A self-gravitating Bose mixture of 6 + 3 particles with masses 1 and 3

In the 3D continuum (ħ = 1), 6 bosons A of mass 1 and 3 bosons B of mass 3 attract through −g/r, with g = 1 for AA, 9 for BB and 3 for AB. Bound the lowest energy E at zero total momentum.

Final and intermediate bounds are rounded outwards (lower ones down, upper ones up). Gaps come from the printed bounds.

1. Sharing the kinetic energy. Give like pairs k = (pᵢ − pⱼ)/2, and unlike ones, with i in A, k = xpᵢ − ypⱼ, where x + y = 1. Each k is conjugate to its pair's separation, so if the kinetic energy is Σ ak², H is a sum of hydrogen atoms, each at least −g²/(4a). Let S and S′ be each species' sum of p², and ±Q its total momentum. Then Σ k² is (6S − Q²)/4 over AA, (3S′ − Q²)/4 over BB, and 3x²S + 6y²S′ + 2xyQ² over AB. Matching the kinetic energy fixes the three a. The best x below comes from a scan.
x = 3/4: (2/15)(6S − Q²)/4 + (2/15)(3S′ − Q²)/4 + (8/45)(27S/16 + 3S′/8 + 3Q²/8) = S/2 + S′/6,
so E ≥ −(15·1²/(2/15) + 3·9²/(2/15) + 18·3²/(8/45))/4 = −11385/16 ≥ −711.6.
x = 5/6: (22/441)(6S − Q²)/4 + (26/147)(3S′ − Q²)/4 + (10/49)(25S/12 + S′/6 + 5Q²/18) = S/2 + S′/6,
so E ≥ −(15·1²/(22/441) + 3·9²/(26/147) + 18·3²/(10/49))/4 ≥ −617.1.

2. Local energy. For ψ > 0, E is at least the least Hψ/ψ (Barta). Take a product of e^(−cr) over pairs, with c = μg and μ the reduced mass. Every 1/r cancels, each pair leaves −c²/(2μ), and each angle leaves −w cos θ, with w the product of the corner's two c over its mass. Maximize each triangle's three angles together. With unit vectors eᵢ along the opposite sides, taken round the triangle, Σ wᵢ cos θᵢ = w₁w₂w₃(Σ 1/wᵢ² − |Σ eᵢ/wᵢ|²)/2. Drop the square, unless one 1/w outweighs the other two: then the maximum is on a line, the two larger w less the smallest. Here c = 1/2 for AA, 27/2 for BB and 9/4 for AB, and the pairs leave −15·(1/4) − 3·(243/4) − 18·(27/8) = −987/4.
20 triangles AAA: w = 1/4, 1/4, 1/4 give at most 3·(1/4)/2 = 0.375
45 triangles AAB: w = 9/8, 9/8, 27/16 give at most ((27/16)·(9/8)/(9/8) + (27/16)·(9/8)/(9/8) + (9/8)·(9/8)/(27/16))/2 ≤ 2.063
18 triangles ABB: w = 81/16, 81/8, 81/8 give at most 81/8 + 81/8 − 81/16 ≤ 15.19
One triangle BBB: w = 243/4, 243/4, 243/4 give at most 3·(243/4)/2 ≤ 91.13
So E ≥ −987/4 − 20·0.375 − 45·2.063 − 18·15.19 − 91.13 ≥ −711.7.

3. Product states. Any state bounds E from above, by −V²/(4T) after the best dilation, where V is its attraction and T its kinetic energy less the centre of mass's. N particles of mass m add N(1/m − 1/15)⟨p²⟩/2 to T. Clouds from e^(−ar) and e^(−br) have ⟨1/r₁₂⟩ = ab(a² + 3ab + b²)/(a + b)³, which is 5a/8 at a = b. For e^(−ar²/2) and e^(−br²/2) it's 2√(ab/(π(a + b))). T is 2.8 of an A's ⟨p²⟩ plus 0.4 of a B's.
With A in e^(−6r) and B in e^(−17r), T = 2.8·36 + 0.4·289 = 216.4 and V = 15·5·6/8 + 27·5·17/8 + 54·6·17·(6² + 3·6·17 + 17²)/23³ ≥ 628.77. So E ≤ −628.77²/(4·216.4) ≤ −456.7.
With A in e^(−r²/2) and B in e^(−7r²/2), T = 1.5·(2.8 + 0.4·7) = 8.4 and V = (2/√π)(15·√(1/2) + 27·√(7/2) + 54·√(7/8)) ≥ 125.96. So E ≤ −125.96²/(4·8.4) ≤ −472.2.

Result: −617.1 ≤ E ≤ −472.2. Relative to the trial state's total binding, 472.2, the gaps are 50.7% (shared kinetic energy at x = 3/4), 30.7% (shared kinetic energy at x = 5/6) and 50.7% (local energy). Alone, each species' energy is at least −N²(N − 1)mg²/16 (Hall–Post), or −45/4 − 2187/8 in all, so mixing gains at least 187.5.

Second case. 6 bosons A of mass 1 and 3 bosons B of mass 3 attract through −g/r, with g = 1 for AA, 1 for BB and 1 for AB.

1. Sharing the kinetic energy.
x = 3/4: (2/15)(6S − Q²)/4 + (2/15)(3S′ − Q²)/4 + (8/45)(27S/16 + 3S′/8 + 3Q²/8) = S/2 + S′/6,
so E ≥ −(15·1²/(2/15) + 3·1²/(2/15) + 18·1²/(8/45))/4 = −945/16 ≥ −59.07.
x = 0.7: (262/1521)(6S − Q²)/4 + (158/1521)(3S′ − Q²)/4 + (250/1521)(1.47S + 0.54S′ + 0.42Q²) = S/2 + S′/6,
so E ≥ −(15·1²/(262/1521) + 3·1²/(158/1521) + 18·1²/(250/1521))/4 ≥ −56.37.

2. Local energy. Here c = 1/2 for AA, 3/2 for BB and 3/4 for AB, and the pairs leave −15·(1/4) − 3·(3/4) − 18·(3/8) = −51/4.
20 triangles AAA: w = 1/4, 1/4, 1/4 give at most 3·(1/4)/2 = 0.375
45 triangles AAB: w = 3/8, 3/8, 3/16 give at most 3/8 + 3/8 − 3/16 = 0.5625
18 triangles ABB: w = 9/16, 3/8, 3/8 give at most ((9/16)·(3/8)/(3/8) + (9/16)·(3/8)/(3/8) + (3/8)·(3/8)/(9/16))/2 = 0.6875
One triangle BBB: w = 3/4, 3/4, 3/4 give at most 3·(3/4)/2 = 1.125
So E ≥ −51/4 − 20·0.375 − 45·0.5625 − 18·0.6875 − 1.125 = −945/16 ≥ −59.07.

3. Product states. T is 2.8 of an A's ⟨p²⟩ plus 0.4 of a B's.
With A in e^(−3r) and B in e^(−5r), T = 2.8·9 + 0.4·25 = 35.2 and V = 15·5·3/8 + 3·5·5/8 + 18·3·5·(3² + 3·3·5 + 5²)/8³ ≥ 79.160. So E ≤ −79.160²/(4·35.2) ≤ −44.50.
With A in e^(−r²) and B in e^(−5r²/2), T = 1.5·(2.8·2 + 0.4·5) = 11.4 and V = (2/√π)(15·√1 + 3·√(5/2) + 18·√(10/7)) ≥ 46.554. So E ≤ −46.554²/(4·11.4) ≤ −47.52.

Result: −56.37 ≤ E ≤ −47.52. Relative to the trial state's total binding, 47.52, the gaps are 24.3% (shared kinetic energy at x = 3/4), 18.6% (shared kinetic energy at x = 0.7) and 24.3% (local energy). Alone, each species' energy is at least −N²(N − 1)mg²/16 (Hall–Post), or −45/4 − 27/8 in all, so mixing gains at least 32.89.

Third case. 6 bosons A of mass 1 and 3 bosons B of mass 3 attract through −g/r, with g = 2 for AA, 1 for BB and 1 for AB.

1. Sharing the kinetic energy.
x = 3/4: (2/15)(6S − Q²)/4 + (2/15)(3S′ − Q²)/4 + (8/45)(27S/16 + 3S′/8 + 3Q²/8) = S/2 + S′/6,
so E ≥ −(15·2²/(2/15) + 3·1²/(2/15) + 18·1²/(8/45))/4 = −2295/16 ≥ −143.5.
x = 5/8: (238/1089)(6S − Q²)/4 + (62/1089)(3S′ − Q²)/4 + (160/1089)(75S/64 + 27S′/32 + 15Q²/32) = S/2 + S′/6,
so E ≥ −(15·2²/(238/1089) + 3·1²/(62/1089) + 18·1²/(160/1089))/4 ≥ −112.5.

2. Local energy. Here c = 1 for AA, 3/2 for BB and 3/4 for AB, and the pairs leave −15 − 3·(3/4) − 18·(3/8) = −24.
20 triangles AAA: w = 1, 1, 1 give at most 3·1/2 = 1.5
45 triangles AAB: w = 3/4, 3/4, 3/16 give at most 3/4 + 3/4 − 3/16 ≤ 1.313
18 triangles ABB: w = 9/16, 3/8, 3/8 give at most ((9/16)·(3/8)/(3/8) + (9/16)·(3/8)/(3/8) + (3/8)·(3/8)/(9/16))/2 = 0.6875
One triangle BBB: w = 3/4, 3/4, 3/4 give at most 3·(3/4)/2 = 1.125
So E ≥ −24 − 20·1.5 − 45·1.313 − 18·0.6875 − 1.125 ≥ −126.6.

3. Product states. T is 2.8 of an A's ⟨p²⟩ plus 0.4 of a B's.
With A in e^(−5r) and B in e^(−7r), T = 2.8·25 + 0.4·49 = 89.6 and V = 30·5·5/8 + 3·5·7/8 + 18·5·7·(5² + 3·5·7 + 7²)/12³ ≥ 172.13. So E ≤ −172.13²/(4·89.6) ≤ −82.6.
With A in e^(−5r²/2) and B in e^(−9r²/2), T = 1.5·(2.8·5 + 0.4·9) = 26.4 and V = (2/√π)(30·√(5/2) + 3·√(9/2) + 18·√(45/14)) ≥ 97.118. So E ≤ −97.118²/(4·26.4) ≤ −89.3.

Result: −112.5 ≤ E ≤ −89.3. Relative to the trial state's total binding, 89.3, the gaps are 60.7% (shared kinetic energy at x = 3/4), 26.0% (shared kinetic energy at x = 5/8) and 41.8% (local energy). Alone, each species' energy is at least −N²(N − 1)mg²/16 (Hall–Post), or −45 − 27/8 in all, so mixing gains at least 40.9.